Moment hierarchy for the spin-1/2 XY model on the plaquette square lattice, J = (0.8, 1)

Spins 1/2 with Pauli matrices X, Y, Z sit on the infinite plaquette square lattice. Its 2D cell has four sites (A1 to A4), and A2(0,−1) is A2 shifted by (0,−1) cells. Each cell's eight bonds form two symmetry classes:
class 1, J₁ = 0.8: A1–A2, A1–A4, A2–A3, A3–A4 (making squares)
class 2, J₂ = 1: A1–A2(0,−1), A1–A4(−1,0), A2–A3(−1,0), A3–A4(0,1) (making squares)
H = Σ J (XᵢXⱼ + YᵢYⱼ) counts each bond once. Bound the ground-state energy per site, e.

Bounds and proved ranges are rounded outwards (lower ends down, upper ends up). Gaps and percentages come from the printed numbers.

Let t₁, t₂ be the means of ⟨XX + YY⟩ over each class. Then e = 0.8 t₁ + t₂. Averaged over spin rotations about z, a bond has ⟨XX⟩ = ⟨YY⟩ = t/2. Squares give a first bound. Products are symmetrized, so that anticommuting strings cancel, and a string outside H is bounded by ±1.
Call A1 site 0 and A2, A4, A2(0,−1), A4(−1,0) sites 1 to 4, with T₁ = X₀X₁+X₀X₂+Y₀Y₁+Y₀Y₂ and T₂ = X₀X₃+X₀X₄+Y₀Y₃+Y₀Y₄. For V = 5.7 + 0.8 T₁ + T₂,
  0 ≤ V² = 32.49 + 9.12 T₁ + 11.4 T₂ + 0.64 T₁² + 1.6 T₁T₂ + T₂².
On average T₁ = 2t₁, T₂ = 2t₂, T₁² ≤ 12, T₁T₂ ≤ 8 and T₂² ≤ 12, so 18.24 t₁ + 22.8 t₂ ≥ −64.97.
Multiplying by 0.04386 gives e ≥ −2.84959 + R, with the remainder R = −0.000007 t₁ − 0.000008 t₂ (rounded away from zero). Since t₁ ≤ 2 and t₂ ≤ 2, R ≥ −0.00003. So e ≥ −2.8497.

Any state bounds e from above. These repeat a unit along the given cell vectors, perhaps with commuting or disjoint gates on top, so that interval arithmetic can evaluate them on the infinite lattice.
optimized unit | repeated by | e ≤
four unentangled spins | (1,0) (0,1) | −1.8 + 10⁻⁶
four spins with 8 commuting gates exp(−iθSᶻSᶻ), one a bond, in local axes | (1,0) (0,1) | −1.9453
one 16-site cluster | (2,0) (0,2) | −1.9377
one 16-site cluster joined by three 4-site gates | (2,0) (1,−2) | −1.9670

The matrix ⟨P†Q⟩ over any list of operators is positive semidefinite in every state. A ground state averaged over symmetries keeps its energy, so entries can be equated under translations and 8 point operations, and many vanish or coincide by spin symmetries and time reversal. Optimizing over the remaining entries, or moments, is a semidefinite program, whose dual certificate is verified in interval arithmetic. The list is centred on A1, with 1 included, and reach is the sum of an operator's sites' distances from the centre, in bonds. For example, with A1, A2, A2(0,−1), A4 as sites 0 to 3, the matrix's real part includes
P \ Q | X₀ | X₁ | X₂ | iZ₀Y₂ | iZ₀Y₃
X₀ | 1 | (1/2)t₁ | (1/2)t₂ | (1/2)t₂ | (1/2)t₁
X₁ | (1/2)t₁ | 1 | ⟨X₁X₂⟩ | 0 | 0
X₂ | (1/2)t₂ | ⟨X₁X₂⟩ | 1 | −⟨Z₀Z₂⟩ | 0
iZ₀Y₂ | (1/2)t₂ | 0 | −⟨Z₀Z₂⟩ | 1 | ⟨Y₂Y₃⟩
iZ₀Y₃ | (1/2)t₁ | 0 | 0 | ⟨Y₂Y₃⟩ | 1

rung | operators added (how many) | moments | e ≥ | relative gap to −1.9670 | uncertified t₁, t₂ | seconds
1 | X, Y, Z to reach 1 (15); H's own bond strings to reach 1 (8) | 12 | −2.5456 | 29% | −1.41, −1.41 | <0.1
2 | X, Y, Z to reach 3 (75); H's own bond strings to reach 5 (72) | 213 | −2.5456 | 29% | −1.41, −1.41 | 0.1
3 | other Pauli strings on bonds to reach 3 (112) | 456 | −2.0667 | 5.1% | −1.11, −1.18 | 0.2
4 | products of spins two steps apart to reach 2 (126) | 1144 | −2.0433 | 3.9% | −1.09, −1.17 | 1
5 | three-spin products to reach 2 (162) | 1254 | −2.0354 | 3.5% | −1.08, −1.17 | 2
6 | X, Y, Z to reach 6 (255); other Pauli strings on bonds to reach 5 (252); products of spins two steps apart to reach 4 (414); three-spin products to reach 3 (486) | 6986 | −2.0016 | 1.8% | −1.06, −1.15 | 87
Three-spin products live on connected triples.

Starting from rung 5's −2.0354, each group of operators is either dropped or extended by one shell, and the extensions' gains were used to choose rung 6:
operators | e ≥ if dropped | next reach (how many) | moments | e ≥ if extended
X, Y, Z | −2.0578 | 4 (123) | 1834 | −2.0257
H's own bond strings | −2.0357 | 7 (128) | 1640 | −2.0349
other Pauli strings on bonds | −2.0450 | 5 (252) | 2042 | −2.0236
products of spins two steps apart | −2.0496 | 4 (414) | 3188 | −2.0211
three-spin products | −2.0433 | 3 (486) | 1655 | −2.0302
Dropping X, Y, Z costs most, 0.0224 or 33% of that rung's gap. Of the extensions that were run, that of products of spins two steps apart gains most, 0.0143 or 21% of that rung's gap. Adding other Pauli strings on bonds gained 0.4789 at first, but only 0.0096 of that is lost by dropping them now.

Rung 6 raises the −2.8497 worked out above to −2.0016, with a separate certificate that isn't printed. So −2.0016 ≤ e ≤ −1.9670, which is 0.1670 to 0.2016 below the unentangled state's −1.8. Quantum Monte Carlo on 1024 sites at temperature 1/10 gives an uncertified −1.9799 ± 0.0006, 63% of the way from the lower bound to the upper. Minimizing and maximizing a mean under rung 5 and e ≤ −1.9670 bounds it too.
symmetry-averaged mean | rung 6, uncertified | best trial state | proved range
t₁ | −1.060 | −1.045 | −1.236 to −0.846
t₂ | −1.154 | −1.131 | −1.290 to −0.978
XX on A1–A3 (2 steps) | 0.456 | not run | 0.287 to 0.592
XX on A1–A3(−1,0) (2 steps) | 0.468 | not run | 0.367 to 0.561
XX on A1–A2(1,0) (3 steps) | −0.436 | not run | −0.550 to −0.272
XX on A1–A2(1,−1) (3 steps) | −0.439 | not run | −0.547 to −0.301
XX on A1–A1(1,1) (4 steps) | 0.431 | not run | not run

At other values of J₁, rung 5 and a state with commuting gates, its repeating unit and angles chosen afresh for each row, give these bounds, beside the rung's uncertified means:
J₁ | e ≥ | e ≤ | relative gap | t₁ | t₂ | XX on A1–A3
0.2 | −1.4724 | −1.3656 | 7.8% | −0.62 | −1.35 | 0.29
0.4 | −1.6306 | −1.5453 | 5.5% | −0.91 | −1.27 | 0.41
0.6 | −1.8245 | −1.7400 | 4.9% | −1.02 | −1.21 | 0.45
1 | −2.2569 | −2.1581 | 4.6% | −1.13 | −1.13 | 0.48
1.2 | −2.4860 | −2.3764 | 4.6% | −1.16 | −1.09 | 0.49
1.6 | −2.9601 | −2.8244 | 4.8% | −1.21 | −1.03 | 0.50